Weighted clusters for the transverse-field Ising ferromagnet on the bilayer breathing kagome lattice, J = (−1, −0.5, −0.8), h = 1.5

Spins 1/2 with Pauli matrices X, Y, Z sit on the infinite bilayer breathing kagome lattice. Its 2D cell has six sites (A1 to A6), and A2(1,−1) is A2 shifted by (1,−1) cells. Each cell's 15 bonds form three symmetry classes:
class 1, J₁ = −1: A1–A2, A1–A3, A2–A3, A4–A5, A4–A6, A5–A6 (in a layer, making triangles)
class 2, J₂ = −0.5: A1–A2(1,−1), A1–A3(0,−1), A2–A3(−1,0), A4–A5(0,−1), A4–A6(1,−1), A5–A6(1,0) (in a layer, making triangles)
class 3, J₃ = −0.8: A1–A4, A2–A6, A3–A5 (rungs, making dimers)
H = Σ J ZᵢZⱼ − h Σ Xᵢ counts each bond once, with h = 1.5. Bound the ground-state energy per site, e.

Bounds are rounded outwards (lower ones down, upper ones up), and a tiny safety margin can shift even round values. Gaps and percentages come from the printed numbers.

Let z₁, z₂, z₃ be the means of ⟨ZZ⟩ over each class and x that of ⟨X⟩ over the sites. Then e = −z₁ − 0.5 z₂ − 0.4 z₃ − 1.5 x. A site's X term anticommutes with its half of its bonds, of norm 1.9. Their squares add, so e ≥ −√(1.5² + 1.9²) ≥ −2.4208.

Any state bounds e from above. These repeat a unit along the given cell vectors, perhaps with commuting or disjoint gates on top, so that interval arithmetic can evaluate them on the infinite lattice.
optimized unit | repeated by | e ≤
six unentangled spins | (1,0) (0,1) | −2.1960
six spins with 15 commuting gates exp(−iθSᶻSᶻ), one a bond, in local axes | (1,0) (0,1) | −2.1993
two 12-site clusters | (2,0) (0,2) | −2.1991
two 12-site clusters joined by eight 3-site gates | (2,0) (0,2) | −2.1995

For Anderson's cluster bound, spread one cell's total couplings, −6 for z₁, −3 for z₂, −2.4 for z₃ and −9 for x, over the matching terms in a cluster, to make an operator W. Averaged over its symmetry copies, ⟨W⟩ = 6e in the ground state, so e ≥ λ/6 for its lowest eigenvalue λ. The weights can be tuned, and other terms added with weights that cancel over equivalent places, since neither changes that average. These are five of 37 clusters tried with tuned weights, each the best trade-off of bound and simplicity in its size range, except II, picked as a weaker contrast:
I, A1 with its five neighbours and two further sites: A1, A4, A2, A3, A3(0,−1), A2(1,−1), A5, A6
II, a class-2 bond with five of its seven neighbours and one further site: A1, A2(1,−1), A3(0,−1), A5(0,−1), A4, A6(1,−1), A3, A3(1,−1)
III, a square with two of its ten neighbours and four further sites: A1, A2, A6, A4, A3, A5, A1(0,1), A2(1,0), A4(0,1), A6(1,0)
IV, a class-2 bond with its seven neighbours and two further sites: A1, A2(1,−1), A3(0,−1), A3, A3(1,−1), A2, A1(1,−1), A4, A6(1,−1), A5, A5(1,−1)
V, a class-1 triangle with its nine neighbours: A1, A2, A3, A4, A5, A6, A1(0,1), A2(1,0), A3(−1,0), A3(0,−1), A1(−1,1), A2(1,−1)

The table has certified lower bounds on e, with the number of free weights in brackets. The gap is from a row's best bound to the best trial state's energy, relative to that energy's magnitude, 2.1995.
cluster | sites | bonds by class | equal weights | tuned weights | added pair terms | added three-site terms | gap | seconds
I | 8 | 6+3+3 | −2.2233 | −2.2034 (9) | −2.2024 (25) | −2.2023 (88) | 0.13% | 2
II | 8 | 2+6+3 | −2.2640 | −2.2107 (8) | −2.2078 (22) | −2.2071 (83) | 0.35% | 0.9
III | 10 | 6+6+5 | −2.2339 | −2.2015 (6) | −2.2005 (20) | −2.2003 (66) | 0.036% | 1
IV | 11 | 8+4+4 | −2.2325 | −2.2015 (11) | −2.2002 (53) | not run | 0.032% | 2
V | 12 | 6+9+3 | −2.3651 | −2.2008 (4) | −2.2001 (8) | not run | 0.027% | 3
On V, tuned weights close 99% of the gap from −2.3651 and added pair terms 0.42%.

Number the sites of I from 1 to 8. Each row's terms share its weight evenly.
for | terms | equal weight | mean in a ground state of that W | tuned weight
z₁ | 1–3, 1–4 | −2 | 0.866 | −4.2
z₁ | 2–7, 2–8 | −2 | 0.823 | −0.9
z₁ | 3–4 | −1 | 0.829 | −0.8
z₁ | 7–8 | −1 | 0.821 | −0.1
z₂ | 1–5, 1–6 | −2 | 0.790 | −2.9
z₂ | 5–6 | −1 | 0.718 | −0.1
z₃ | 1–2 | −0.8 | 0.858 | −1.6
z₃ | 3–8, 4–7 | −1.6 | 0.817 | −0.8
x | 1 | −1.125 | 0.294 | −3.5
x | 2 | −1.125 | 0.430 | −1
x | 3, 4 | −2.25 | 0.424 | −2.5
x | 5, 6 | −2.25 | 0.565 | −1.2
x | 7, 8 | −2.25 | 0.436 | −0.8
Equal weights let x be 0.294 on site 1 but 0.565 on the equivalent site 5. Tuning gives these two terms the weights −3.5 and −0.60, and both means become 0.419 in a mixture of the tuned W's lowest states. With these rounded weights, interval Cholesky factorization proves W ≥ −13.2216, so e ≥ −2.2036. The table's −2.2034 comes from a separate certificate, with the weights tuned to seven decimals.

That optimum still tells apart operators that the lattice makes equivalent. Added terms equalize the set below, the best of up to four tried, using one of the 16 further free weights.
added terms | mean beforehand | weight
Y₁Y₅, Y₁Y₆ | −0.041 | −0.4
Y₅Y₆ | −0.028 | 0.4
The 13 earlier weights are now −4.47, −0.71, −0.78, −0.04, −4.9, 1.9, −1.7, −0.7, −4.44, −0.95, −2.65, −0.4, −0.56. With this rounding, W ≥ −13.2164, so e ≥ −2.2028, a gain of 0.0008. The table's −2.2024 comes from a separate certificate, with all 25 free weights tuned to seven decimals.

The best lower bound is the table's entry for V with added pair terms, whose certificate isn't printed. So −2.2001 ≤ e ≤ −2.1995. Quantum Monte Carlo on 864 sites at temperature 1/10 gives an uncertified −2.2001 ± 0.0005.

Retuning cluster IV, without added terms, at other values of h gives these bounds, beside its uncertified means:
h | e ≥ | z₁ | z₂ | z₃ | x
0 | −1.9001 | 1.00 | 1.00 | 1.00 | 0.00
0.5 | −1.9330 | 0.98 | 0.98 | 0.98 | 0.13
1 | −2.0326 | 0.93 | 0.93 | 0.93 | 0.27
2 | −2.4483 | 0.68 | 0.66 | 0.67 | 0.58
2.5 | −2.7884 | 0.47 | 0.42 | 0.44 | 0.77
3.5 | −3.6602 | 0.24 | 0.17 | 0.20 | 0.93
Used as a trial state at another h, the original ground state has energy e + (−x)(h − 1.5), which can't be below that row's bound. Since e ≤ −2.1995, h = 2 gives x ≤ (−2.4483 + 2.1995)/(−0.5) ≤ 0.498 and h = 1 gives x ≥ (−2.0326 + 2.1995)/0.5 ≥ 0.333.